Bounds on the magnetization curve of the spin-1/2 Heisenberg antiferromagnet on the frustrated bilayer triangular lattice, J = (1/5, 1, 1/5)

Spins 1/2 sit on the infinite frustrated bilayer triangular lattice. Its 2D cell has two sites (A1, A2), and A1(1,0) is A1 shifted by (1,0) cells. Each cell's 13 bonds form three symmetry classes:
class 1, J₁ = 1/5: A1–A1(1,0), A1–A1(0,1), A1–A1(1,−1), A2–A2(1,0), A2–A2(0,1), A2–A2(1,−1) (in a layer, making separate nets)
class 2, J₂ = 1: A1–A2 (rungs, making dimers)
class 3, J₃ = 1/5: A1–A2(1,0), A1–A2(−1,0), A1–A2(0,1), A1–A2(0,−1), A1–A2(1,−1), A1–A2(−1,1) (diagonals between the layers, making a connected net)
H = Σ J Sᵢ·Sⱼ − h Σ Sᶻᵢ counts each bond once, with ħ = 1. Bound the ground-state energy per site e at every h ≥ 0, and the field h* at which all spins become polarized.

Decimal bounds and ranges are rounded outwards (lower ends down, upper ends up). Gaps come from the rounded bounds.

Let c₁, c₂, c₃ be the mean of ⟨S·S⟩ over each class, and m that of ⟨Sᶻ⟩. Then e = (3/5)c₁ + (1/2)c₂ + (3/5)c₃ − hm. A piece with total spin T has Tᶻ ≤ T, so any rising line under its levels, plotted against T, is an operator inequality in Tᶻ. Averaged over the piece's symmetry copies, it holds for these means in any state. S₁, S₂, … are a piece's spins as listed, and a sum of spins shares its letter with its quantum number.

The bond A1–A1(1,0) has levels −3/4, 1/4 at T = 0, 1, so c₁ ≥ max[−3/4, 2m − 3/4].
The bond A1–A2 likewise gives c₂ ≥ max[−3/4, 2m − 3/4].
The bond A1–A2(1,0) likewise gives c₃ ≥ max[−3/4, 2m − 3/4].
(a) On the 5-site simplex {A1, A2, A1(1,0), A2(1,0), A2(0,1)}, T = S₁+…+S₅ gives (the sum of all pairs' products among S₁, S₂, S₃, S₄, S₅) = (1/2)T(T+1) − 15/8. Its lowest level for each T is −3/2, 0, 5/2 at T = 1/2, 3/2, 5/2, and Tᶻ averages to 5m. So
  4c₁ + 2c₂ + 4c₃ ≥ max[−3/2, (15/2)m − 9/4, (25/2)m − 15/4].

Minimizing e under these, with c₁ ≤ 1/4, c₂ ≤ 1/4, c₃ ≤ 1/4 and |m| ≤ 1/2, gives a broken line:
h | optimal c₁, c₂, c₃ | optimal m | e ≥
0 to 2/5 | 1/4, −3/4, −1/4 | 0 | −3/8
2/5 to 61/40 | 1/4, −11/20, −7/20 | 1/10 | −67/200 − (1/10)h
61/40 to 91/40 | 9/40, −3/20, −3/20 | 3/10 | −3/100 − (3/10)h
above 91/40 | 1/4, 1/4, 1/4 | 1/2 | 17/40 − (1/2)h
As e is concave in h, and its slope is at least −1/2, only the corners need proof, each by a positive combination of the inequalities:
  h = 0: e = (1/5)c₂ + (3/10)(2c₁ + c₂ + 2c₃) ≥ −3/20 − 9/40 = −3/8
  h = 2/5: e = (1/5)(c₂ − 2m) + (3/10)(2c₁ + c₂ + 2c₃) ≥ −3/20 − 9/40 = −3/8
  h = 61/40: e = (1/5)(c₂ − 2m) + (3/40)(8c₁ + 4c₂ + 8c₃ − 15m) ≥ −3/20 − 27/80 = −39/80
  h = 91/40: e = (1/5)(c₂ − 2m) + (3/40)(8c₁ + 4c₂ + 8c₃ − 25m) ≥ −3/20 − 9/16 = −57/80

Trial states give upper bounds. In the cone state the spins have azimuth 0° at A1, 180° at A2 in every cell, and one polar angle θ. So e ≤ −(1/8) sin²θ + (17/40) cos²θ − (1/2)h cos θ, which is least at cos θ = (5/11)h, up to 1.
State 1 has each class-2 bond at its lowest level with T = Tᶻ = 0: c₁ = 0, c₂ = −3/4, c₃ = 0 and m = 0, so e ≤ −3/8.
State 2 has all spins up: c₁ = 1/4, c₂ = 1/4, c₃ = 1/4 and m = 1/2, so e ≤ 17/40 − (1/2)h.

The pieces are added one at a time below. Gaps are relative to 0.3750, the size of the trial energy at h = 0. The last column is what the inequalities allow once e is at most the trial energy, before that is rounded.
h | e ≥ from bonds | with (a) | e ≤ | gap | m over its saturated value
0 | −1.2750 | −0.3750 | −0.3750 (state 1) | 0% | ≤ 0.00
0.5 | −1.2750 | −0.3850 | −0.3750 (state 1) | 2.7% | ≤ 0.22
1 | −1.2750 | −0.4350 | −0.3750 (state 1) | 16% | ≤ 0.43
1.5 | −1.2750 | −0.4850 | −0.3806 (cone) | 28% | 0.01 to 0.86
2 | −1.2750 | −0.6300 | −0.5795 (cone) | 13% | 0.38 to 0.97

For 0 < h < 2/5 the lower bound meets state 1, which proves a magnetization plateau at m = 0. Above h = 91/40 the lower bound equals the polarized state's energy, so h* ≤ 91/40. The cone is lower than that state up to h = 11/5. So 2.200 ≤ h* ≤ 2.275.